The 2sσ level of FH⁹⁺ at R = 1.2 bohr

An electron in ℝ³ has H = −½Δ − 9/r_A − 1/r_B in atomic units, with A and B fixed 1.2 apart. In ξ = (r_A+r_B)/1.2 and η = (r_B−r_A)/1.2, 2sσ has axial angular momentum m = 0, one node in ξ and no node in η. We enclose the 2sσ eigenvalue E.

Bounds are rounded outwards (lower ones down, upper ones up). Gaps and percentages come from the printed numbers, unless stated otherwise.

At R = 0 the level is the 2s state of charge 10, at −25/2. At large R, 2sσ becomes A's n = 2 parabolic state with n₁ = 1, n₂ = 0, at −81/8. The multipole series −81/8 − 1/R + 1/(3R²) − 2/(27R³) estimates −10.7697, without proof.

With E = −(25/18)p², 2r_Ar_B(H−E) splits into
X = −∂(ξ²−1)∂ + p²(ξ²−1) − 12ξ on ξ > 1 and Y = −∂(1−η²)∂ + p²(1−η²) − 9.6η on |η| < 1.
Let α be X's second eigenvalue, and β Y's lowest. Both grow with p, and they cancel at the p of 2sσ. So any p and λ with α ≥ λ ≥ −β prove E ≥ −(25/18)p², and the reverse inequalities prove the reverse.

For a lower bound take p = 2.8 and λ = 3.4, and put ν = 12/2p = 15/7 and x = 5.6(ξ−1). Expand in Laguerre functions, f = e^(−x/2) Σ cₖLₖ(x). X is the diagonal 11.2(k+1/2) − ν(ν−1) − 12, plus D†D with D = x d/dx + x/2 − 8/7. D†D is a sum of squares that link neighbouring k. Dropping the squares that reach k ≥ 3 can only lower X − 3.4. It leaves a diagonal tail ≥ 21.3 and this form, exact in the proof and rounded here:
−12.25c₀² − 1.049c₁² + 10.15c₂² + (1.143c₀ + c₁)² + (0.1429c₁ + 2c₂)².
Gaussian elimination, here and below on the exact form, gives the pivots −10.9 (c₀), 0.0908 (c₁), 13.3 (c₂). Each negative one counts an eigenvalue under λ, and with one negative pivot, α ≥ 3.4.

On series Σ (2l+1)uₗPₗ(η) of Legendre polynomials, Y + 3.4 has the form Σ [(2l+1)(l²+l−6.2)uₗ² + 9.6(l+1)(uₗ−uₗ₊₁)² + 7.84(l+1)(l+2)(uₗ−uₗ₊₂)²/(2l+3)]. Dropping the squares that reach l ≥ 6 leaves a tail ≥ 35.8 and this symmetric 6×6 band matrix:
l | diagonal | to l+1 | to l+2 | pivot
0 | 8.627 | −9.6 | −5.227 | 8.63
1 | 25.61 | −19.2 | −9.408 | 14.9
2 | 65.67 | −28.8 | −13.44 | 20.6
3 | 134.6 | −38.4 | −17.42 | 32.1
4 | 224.0 | −48 | – | 73.3
5 | 327.2 | – | – | 220
With no negative pivot, β ≥ −3.4 and E ≥ −(25/18)(2.8)² ≥ −10.89.

For an upper bound keep every square, but set the coefficients with k ≥ 3 or l ≥ 6 to zero, which can only raise α and β. At p = 2.78, λ = 3.35 and ν = 300/139, X − 3.35 gives
−12.29c₀² − 1.170c₁² + 9.950c₂² + (1.158c₀ + c₁)² + (0.1583c₁ + 2c₂)² + (−0.8417c₂)²,
with pivots −10.9 (c₀), −0.0223 (c₁), 19.2 (c₂), so α < 3.35. Y + 3.35 gives Σ [(2l+1)(l²+l−6.25)uₗ² + 9.6(l+1)(uₗ−uₗ₊₁)² + 7.7284(l+1)(l+2)(uₗ−uₗ₊₂)²/(2l+3)], which is about −337 at (u₀, u₁, u₂, u₃, u₄, u₅) = (100, 70, 35, 14, 4, 1). So β < −3.35 and E < −10.73.

Keeping N Laguerre and L Legendre terms, and tuning p, gives these bounds on E. The spreads are the distances between the two bounds on α, and on β, at the true p.
N | L | α spread | β spread | lower | upper | gap/(−E) | time
0 | 0 | – | – | −19.7 | none | – | 4 ms
3 | 2 | 0.0003 | 8 | −16.1 | −8.8 | 68% | 8 ms
3 | 4 | 0.0003 | 1 | −11.60 | −10.66 | 8.7% | 6 ms
3 | 6 | 0.0003 | 0.02 | −10.781 | −10.766 | 0.14% | 6 ms
3 | 8 | 0.0003 | 7×10⁻⁵ | −10.76782 | −10.76749 | 0.0031% | 7 ms
4 | 10 | 1×10⁻⁵ | 9×10⁻⁸ | −10.7675713 | −10.7675633 | 7.4×10⁻⁵% | 6 ms
5 | 10 | 4×10⁻⁷ | 9×10⁻⁸ | −10.76756587 | −10.76756544 | 4.0×10⁻⁶% | 7 ms
The first row, with no squares, solves 6p + 6/p − 36/p² = 21.6. With long cuts but one whole group of squares omitted, the bound is −13.3 without p²(1−η²) (24% too low), −12.4 without 9.6(1−η) (15% too low) and −11.68 without D†D (8.5% too low). The estimate −10.7697 was 0.020% too low.

Uncertified, the eigenfunctions of X and Y for 2sσ have ⟨ξ⟩ = 1.513, ⟨ξ²⟩ = 2.467, ⟨η⟩ = 0.843 and ⟨η²⟩ = 0.735. So ⟨1/r_A⟩ = (5/3)(1.513 + 0.843)/(2.467 − 0.735) = 2.27, ⟨1/r_B⟩ = (5/3)(1.513 − 0.843)/(2.467 − 0.735) = 0.645. Their unrounded values give ⟨−½Δ⟩ = 10.3 and, by the virial theorem, dE/dR = 0.41.

Stretching FH⁹⁺ in 2sσ, cuts that reach a gap of 0.01% before rounding give:
R | p | N | L | E
0.6 | 1.4 | 3 | 6 | [−11.158, −11.156]
1.2 | 2.8 | 3 | 8 | [−10.768, −10.767]
2 | 4.6 | 3 | 9 | [−10.552, −10.550]
3 | 6.8 | 3 | 11 | [−10.425, −10.424]
5 | 11 | 3 | 13 | [−10.313, −10.312]
10 | 23 | 3 | 18 | [−10.223, −10.221]